CO₃²⁹⁺ as a square: a lower bound from the local energy of a combination of Slater functions

An electron moves around these fixed nuclei, with positions (x, y, z) in bohr:
  1: charge 6 at (0.234, 0.234, 0)
  2: charge 8 at (−0.166, 0.234, 0)
  3: charge 8 at (−0.166, −0.166, 0)
  4: charge 8 at (0.234, −0.166, 0)
E is the ground-state energy. In atomic units, without the constant repulsion between the nuclei, H = −∇²/2 + V, where V is the sum over the nuclei of −(charge)/(distance from the nucleus). Write Δ for ∇².
A variational calculation with many Gaussians gives E ≈ −90.91 (computed). The task is to prove a lower bound without a basis set.

Terms that are alike share a coefficient, and are written as sums:
  Σ is over all the nuclei
  Σ_A is over nucleus 1
  Σ_B is over nuclei 2 and 4
  Σ_C is over nucleus 3
  Σ_K is over the pairs (1, 2) and (1, 4), 0.40 apart
  Σ_L is over the pairs (2, 3) and (4, 3), 0.40 apart
  Σ_M is over the pair (1, 3), 0.57 apart
  Σ_N is over the pair (2, 4), 0.57 apart
  Σ_T is over the triples (1, 2, 3) and (1, 4, 3)
  Σ_U is over the triple (1, 2, 4)
Inside a sum, a, b and d are the electron's distances from the first, second and third nucleus. So |∇a| = 1 and Δa = 2/a, and c = ∇a·∇b is the cosine of the angle between the directions to the two nuclei. Also r² = x² + y² + z².

For a positive function P, which may have cusps but no kink across a surface, the local energy of φ = P is
  W = Hφ/φ = V − ΔP/(2P).
For any state ψ, integration by parts gives ⟨ψ|H − W|ψ⟩ = ∫|∇ψ − ψ∇φ/φ|²/2 ≥ 0, so E ≥ inf W (Barta's inequality). If P is a linear combination of fixed functions, W ≥ a given bound is one linear constraint on the coefficients for each point, so the best bound comes from linear programs, and needs no integrals. Only a few constraints are active. Adding a multiple of f to P changes W at the rate ((V − W)f − Δf/2)/P. The sum of these rates, weighted by the active constraints' Lagrange multipliers, is the rate at which the best bound starts to change, so it gives the coefficient's sign. The exception is an f that outgrows P far away, as a negative coefficient would then make P negative. Limits are for ε → 0⁺. Where W diverges, the constraint is that its leading coefficient is not negative, and the rates are those of that coefficient. The rates use the printed coefficients. Multipliers and optimized values are only computed. The multipliers add up to 1, apart from those where W diverges, and negligible ones are left out. “Proved” means that P > 0 and W ≥ the bound were verified for all configurations by interval arithmetic on boxes, with 1/r as a coordinate far away, and with each pole bounded through its coefficient. Proved bounds are rounded down, and the gaps and their percentages come from the bounds and E as printed.

Far away, W tends to −k²/2 if P falls off as exp(−kr), so the bound can only approach E if k ≤ √(−2E) ≈ 13.5. Start with equal orbitals on all the nuclei, P = Σ(exp(−12a)). At a nucleus, W has a pole with coefficient 12/P minus the charge. For one nucleus of each kind:
  nucleus 1: P ≈ 1.018, coefficient 5.788
  nucleus 2: P ≈ 1.018, coefficient 3.788
  nucleus 3: P ≈ 1.018, coefficient 3.788
No pole is negative, and E ≥ −136 is proved, which leaves a gap of 45 to the computed E. W is lowest at (0.02, 0.02, 0), 0.26 from nucleus 3, which is constraint (1).

Each new term comes from a scan of simple ones, with exponents and constants sized from the variational calculation. Every candidate in turn is added, with all the coefficients roughly optimized, and is set aside if that fails or makes them very large. One of the rest is picked by how close its bound comes to the computed E, with a penalty for a long formula. The other candidates shown are sampled afterwards, favouring those that gain, but leaving out any that beat it or nearly tie. Pairs of the candidates shown are tried too, though some may be skipped. A pair is kept only if it looks clearly better than those tried that include the term picked and have no tiny coefficient. The search also tries dropping a term that it added earlier. These tries are reported only when they are adopted.

Round 1. About 130 candidates are tried for a term βf, including these:
  f = Σ_K(exp(−6a − 6b)), Δf = Σ_K((−12/a − 12/b + 72 + 72c) exp(−6a − 6b)).
  f = Σ_L((a + b)² exp(−6a − 6b)), Δf = Σ_L((4(a + b)/a − 12(a + b)²/a + 4(a + b)/b − 12(a + b)²/b + 4(1 + c) − 48(1 + c)(a + b) + 72(1 + c)(a + b)²) exp(−6a − 6b)). It outgrows P far away, so β ≥ 0.
  f = Σ_T(exp(−4a − 4b − 4d)).
  f = Σ_M((a + b) exp(−6a − 6b)), Δf = Σ_M((2/a + 2/b − 48 − 12a/b − 12b/a + 72a + 72b − 24c + 72ac + 72bc) exp(−6a − 6b)). It outgrows P far away, so β ≥ 0.
  f = Σ_M(exp(−2.4a − 9.6b)), Δf = Σ_M((−4.8/a − 19.2/b + 5.76(17 + 8c)) exp(−2.4a − 9.6b)).
  f = Σ_M(exp(−12a − 6b)), Δf = Σ_M((−24/a − 12/b + 180 + 144c) exp(−12a − 6b)).
  f = Σ_M(exp(−9.6a − 2.4b)), Δf = Σ_M((−19.2/a − 4.8/b + 5.76(17 + 8c)) exp(−9.6a − 2.4b)).
With all the coefficients optimized again:
  f | rate at (1) | best β | bound
  Σ_K(exp(−6a − 6b)) | 14 | 3.5 | −128
  Σ_L((a + b)² exp(−6a − 6b)) | 7.9 | 13 | −113
  Σ_T(exp(−4a − 4b − 4d)) | 31 | 10 | −101
  Σ_M((a + b) exp(−6a − 6b)) | 8.3 | 18 | −110
  Σ_M(exp(−2.4a − 9.6b)) | 14 | 10 | −118
  Σ_M(exp(−12a − 6b)) | 3.0 | 40 | −123
  Σ_M(exp(−9.6a − 2.4b)) | 9.5 | 19 | −121
Keep Σ_T(exp(−4a − 4b − 4d)), so that P = Σ(exp(−12a)) + β Σ_T(exp(−4a − 4b − 4d)).
With β = 10, E ≥ −101.3 is proved, which leaves a gap of 10.
At the optimum, the active constraint is:
  (1) (−0.07, −0.3, 0), 0.16 from nucleus 3: multiplier 1

Round 2. About 130 candidates are tried for a term γf, including these:
  f = Σ_M(b exp(−12a)), Δf = Σ_M((2/b − 24b/a + 144b − 24c) exp(−12a)). It outgrows P far away, so γ ≥ 0.
  f = Σ_A(a exp(−20a)), Δf = Σ_A((2/a − 80 + 400a) exp(−20a)).
  f = Σ_L(exp(−2.4a − 9.6b)), Δf = Σ_L((−4.8/a − 19.2/b + 5.76(17 + 8c)) exp(−2.4a − 9.6b)).
  f = Σ_L(exp(−12b)/(0.5 + a)), Δf = Σ_L((−24/(b(0.5 + a)) + 144/(0.5 + a) − 2/(a(0.5 + a)²) + 24c/(0.5 + a)² + 2/(0.5 + a)³) exp(−12b)).
  f = Σ_L((a + b) exp(−6a − 6b)), Δf = Σ_L((2/a + 2/b − 48 − 12a/b − 12b/a + 72a + 72b − 24c + 72ac + 72bc) exp(−6a − 6b)). It outgrows P far away, so γ ≥ 0.
With all the coefficients optimized again:
  f | rate at (1) | best γ | bound
  Σ_M(b exp(−12a)) | −0.017 | no gain (meaning under about 1% of what is left to gain)
  Σ_A(a exp(−20a)) | −0.0012 | no gain
  Σ_L(exp(−2.4a − 9.6b)) | 6.7 | 0.53 | −98.8
  Σ_L(exp(−12b)/(0.5 + a)) | 3.2 | 0.45 | −100.8
  Σ_L((a + b) exp(−6a − 6b)) | 2.5 | 3.6 | −97.1
Keep Σ_L((a + b) exp(−6a − 6b)), so that P = Σ(exp(−12a)) + β Σ_T(exp(−4a − 4b − 4d)) + γ Σ_L((a + b) exp(−6a − 6b)).
With γ = 4 and β = 7, E ≥ −97.3 is proved, which leaves a gap of 6.4.
At the optimum, the active constraints are:
  (1) (−0.201, −0.076, 0), 0.097 from nucleus 3: multiplier 0.7
  (2) (0.37, −0.01, 0), 0.21 from nucleus 4: multiplier 0.3

Round 3. So far k = 12. Try other values in P = Σ(exp(−ka)) + β Σ_T(exp(−ka/3 − kb/3 − kd/3)) + γ Σ_L((a + b) exp(−0.5ka − 0.5kb)), with k/3 rounded up to two digits, optimizing the coefficients for each:
  k = 9.7: −100.6
  k = 10: −99.6
  k = 11: −98.1
  k = 12: −97.1
  k = 13: −103.4
So k stays at 12.

Round 4. About 130 candidates are tried for a term δf, including these:
  f = Σ_L((a − b)² exp(−6a − 6b)), Δf = Σ_L((4(a − b)/a − 12(a − b)²/a − 4(a − b)/b − 12(a − b)²/b + 4(1 − c) + 72(1 + c)(a − b)²) exp(−6a − 6b)).
  f = Σ_N((a − b) exp(−12a) + (b − a) exp(−12b)), Δf = Σ_N((2/a − 2/b − 48 + 24b/a + 144a − 144b + 24c) exp(−12a) + (−2/a + 2/b − 48 + 24a/b − 144a + 144b + 24c) exp(−12b)).
  f = exp(−20√(0.1 + r²)), Δf = (400r²/(0.1 + r²) + 20r²/((0.1 + r²)√(0.1 + r²)) − 60/√(0.1 + r²)) exp(−20√(0.1 + r²)).
  f = Σ_U(exp(−4a − 4b − 4d)).
With all the coefficients optimized again:
  f | rates at (1), (2) | weighted sum | best δ | bound
  Σ_L((a − b)² exp(−6a − 6b)) | 0.21, −0.013 | 0.14 | 10 | −96.3
  Σ_N((a − b) exp(−12a) + (b − a) exp(−12b)) | 0.65, 2.1 | 1.1 | 0.49 | −96.6
  exp(−20√(0.1 + r²)) | −0.020, −0.012 | −0.018 | −54 | −96.2
  Σ_U(exp(−4a − 4b − 4d)) | −0.39, 0.64 | −0.081 | no gain
Keep exp(−20√(0.1 + r²)), so that P = Σ(exp(−12a)) + β Σ_T(exp(−4a − 4b − 4d)) + γ Σ_L((a + b) exp(−6a − 6b)) + δ exp(−20√(0.1 + r²)).
With δ = −54, γ = 4 and β = 8, E ≥ −96.3 is proved, which leaves a gap of 5.4.
At the optimum, the active constraints are:
  (1) (−0.077, −0.199, 0), 0.095 from nucleus 3: multiplier 0.78
  (2) (0.37, −0.03, 0), 0.19 from nucleus 4: multiplier 0.13
  (3) (−0.01, −0.01, 0), 0.22 from nucleus 3: multiplier 0.09

Round 5. About 130 candidates are tried for a term ηf, including these:
  f = Σ_M(exp(−9.6a − 2.4b)).
  f = Σ_K((a − b)² exp(−6a − 6b)), Δf = Σ_K((4(a − b)/a − 12(a − b)²/a − 4(a − b)/b − 12(a − b)²/b + 4(1 − c) + 72(1 + c)(a − b)²) exp(−6a − 6b)).
  f = Σ_C(a² exp(−20a)), Δf = Σ_C((6 − 120a + 400a²) exp(−20a)).
  f = Σ_L(exp(−12a)/(0.5 + b)), Δf = Σ_L((−24/(a(0.5 + b)) + 144/(0.5 + b) − 2/(b(0.5 + b)²) + 24c/(0.5 + b)² + 2/(0.5 + b)³) exp(−12a)).
With all the coefficients optimized again:
  f | rates at (1), (2), (3) | weighted sum | best η | bound
  Σ_M(exp(−9.6a − 2.4b)) | −0.24, −0.54, −0.010 | −0.26 | −1.3 | −96.0
  Σ_K((a − b)² exp(−6a − 6b)) | −0.031, −0.34, −0.091 | −0.077 | −5.4 | −95.9
  Σ_C(a² exp(−20a)) | 0.089, −0.0015, −0.0022 | 0.069 | 13 | −95.6
  Σ_L(exp(−12a)/(0.5 + b)) | −2.9, −3.8, −4.0 | −3.1 | −0.060 | −96.0
Keep Σ_C(a² exp(−20a)), so that P = Σ(exp(−12a)) + β Σ_T(exp(−4a − 4b − 4d)) + γ Σ_L((a + b) exp(−6a − 6b)) + δ exp(−20√(0.1 + r²)) + η Σ_C(a² exp(−20a)).
With η = 13, δ = −70, γ = 2 and β = 10.3, E ≥ −95.7 is proved, which leaves a gap of 4.8.
At the optimum, the active constraints are:
  (1) (−0.09, 0.36, 0), 0.15 from nucleus 2: multiplier 0.72
  (2) (−0.234, 0.147, 0), 0.11 from nucleus 2: multiplier 0.14
  (3) (−0.215, −0.098, 0.001), 0.084 from nucleus 3: multiplier 0.07
  (4) (−0.01, −0.01, 0), 0.22 from nucleus 3: multiplier 0.07

Round 6. About 130 candidates are tried for a term ζf, including these:
  f = Σ_K(exp(−12a)/(0.2 + b)), Δf = Σ_K((−24/(a(0.2 + b)) + 144/(0.2 + b) − 2/(b(0.2 + b)²) + 24c/(0.2 + b)² + 2/(0.2 + b)³) exp(−12a)).
  f = Σ_K((b² − a²) exp(−40b)), Δf = Σ_K((80a²/b − 240b − 1600a² + 160ac + 1600b²) exp(−40b)).
  f = exp(−20√(0.03 + r²)), Δf = (400r²/(0.03 + r²) + 20r²/((0.03 + r²)√(0.03 + r²)) − 60/√(0.03 + r²)) exp(−20√(0.03 + r²)).
  f = Σ_M(exp(−12a − 6b)).
  f = Σ_K((b² − a²) exp(−20b)), Δf = Σ_K((40a²/b − 120b − 400a² + 80ac + 400b²) exp(−20b)).
With all the coefficients optimized again:
  f | rates at (1), (2), (3), (4) | weighted sum | best ζ | bound
  Σ_K(exp(−12a)/(0.2 + b)) | −5.1, −1.9, −0.58, −4.3 | −4.3 | −0.23 | −94.9
  Σ_K((b² − a²) exp(−40b)) | 0.47, 1.4, 0.00025, 0.00095 | 0.53 | 0.31 | −95.4
  exp(−20√(0.03 + r²)) | −0.079, −0.22, −0.35, 6.1 | 0.31 | 2.5 | −95.3
  Σ_M(exp(−12a − 6b)) | −0.10, −0.056, −0.043, 0.16 | −0.072 | −8.0 | −95.1
  Σ_K((b² − a²) exp(−20b)) | 2.0, 0.058, 0.056, 0.10 | 1.5 | 0.29 | −95.4
Keep Σ_K(exp(−12a)/(0.2 + b)), so that P = Σ(exp(−12a)) + β Σ_T(exp(−4a − 4b − 4d)) + γ Σ_L((a + b) exp(−6a − 6b)) + δ exp(−20√(0.1 + r²)) + η Σ_C(a² exp(−20a)) + ζ Σ_K(exp(−12a)/(0.2 + b)).
With ζ = −0.23, η = 14, δ = −60, γ = 2.3 and β = 9, E ≥ −95 is proved, which leaves a gap of 4.1.
At the optimum, the active constraints are:
  (1) (0.13, −0.21, 0), 0.11 from nucleus 4: multiplier 0.56
  (2) (−0.197, −0.091, 0), 0.081 from nucleus 3: multiplier 0.31
  (3) (−0.02, −0.02, 0), 0.21 from nucleus 3: multiplier 0.11
  (4) (0.29, 0.15, 0), 0.10 from nucleus 1: multiplier 0.02

Round 7. About 120 candidates are tried for a term κf, including these:
  f = Σ_N(exp(−12b)/(0.5 + a) + exp(−12a)/(0.5 + b)), Δf = Σ_N((−24/(a(0.5 + b)) + 144/(0.5 + b) − 2/(b(0.5 + b)²) + 24c/(0.5 + b)² + 2/(0.5 + b)³) exp(−12a) + (−24/(b(0.5 + a)) + 144/(0.5 + a) − 2/(a(0.5 + a)²) + 24c/(0.5 + a)² + 2/(0.5 + a)³) exp(−12b)).
  f = Σ_B(exp(−20a)), Δf = Σ_B((400 − 40/a) exp(−20a)).
  f = Σ_C(a exp(−20a)), Δf = Σ_C((2/a − 80 + 400a) exp(−20a)).
  f = Σ_B(a exp(−40a)), Δf = Σ_B((2/a − 160 + 1600a) exp(−40a)).
With all the coefficients optimized again:
  f | rates at (1), (2), (3), (4) | weighted sum | best κ | bound
  Σ_N(exp(−12b)/(0.5 + a) + exp(−12a)/(0.5 + b)) | 2.1, −3.0, −3.1, −4.0 | −0.18 | no gain
  Σ_B(exp(−20a)) | −8.1, −0.37, −1.1, −0.72 | −4.8 | −0.17 | −94.2
  Σ_C(a exp(−20a)) | −0.12, 1.6, −0.20, −0.0034 | 0.41 | 1.1 | −94.7
  Σ_B(a exp(−40a)) | −0.36, −0.00051, −0.0035, −0.0013 | −0.20 | −3.8 | −94.4
Keep Σ_B(exp(−20a)), so that P = Σ(exp(−12a)) + β Σ_T(exp(−4a − 4b − 4d)) + γ Σ_L((a + b) exp(−6a − 6b)) + δ exp(−20√(0.1 + r²)) + η Σ_C(a² exp(−20a)) + ζ Σ_K(exp(−12a)/(0.2 + b)) + κ Σ_B(exp(−20a)).
With κ = −0.16, ζ = −0.2, η = 20, δ = −45, γ = 2 and β = 8, E ≥ −94.3 is proved, which leaves a gap of 3.4.

In all, P = Σ(exp(−12a)) + 8 Σ_T(exp(−4a − 4b − 4d)) + 2 Σ_L((a + b) exp(−6a − 6b)) − 45 exp(−20√(0.1 + r²)) + 20 Σ_C(a² exp(−20a)) − 0.2 Σ_K(exp(−12a)/(0.2 + b)) − 0.16 Σ_B(exp(−20a))
gives E ≥ −94.3. The gap is 3.7% of the binding energy, −E.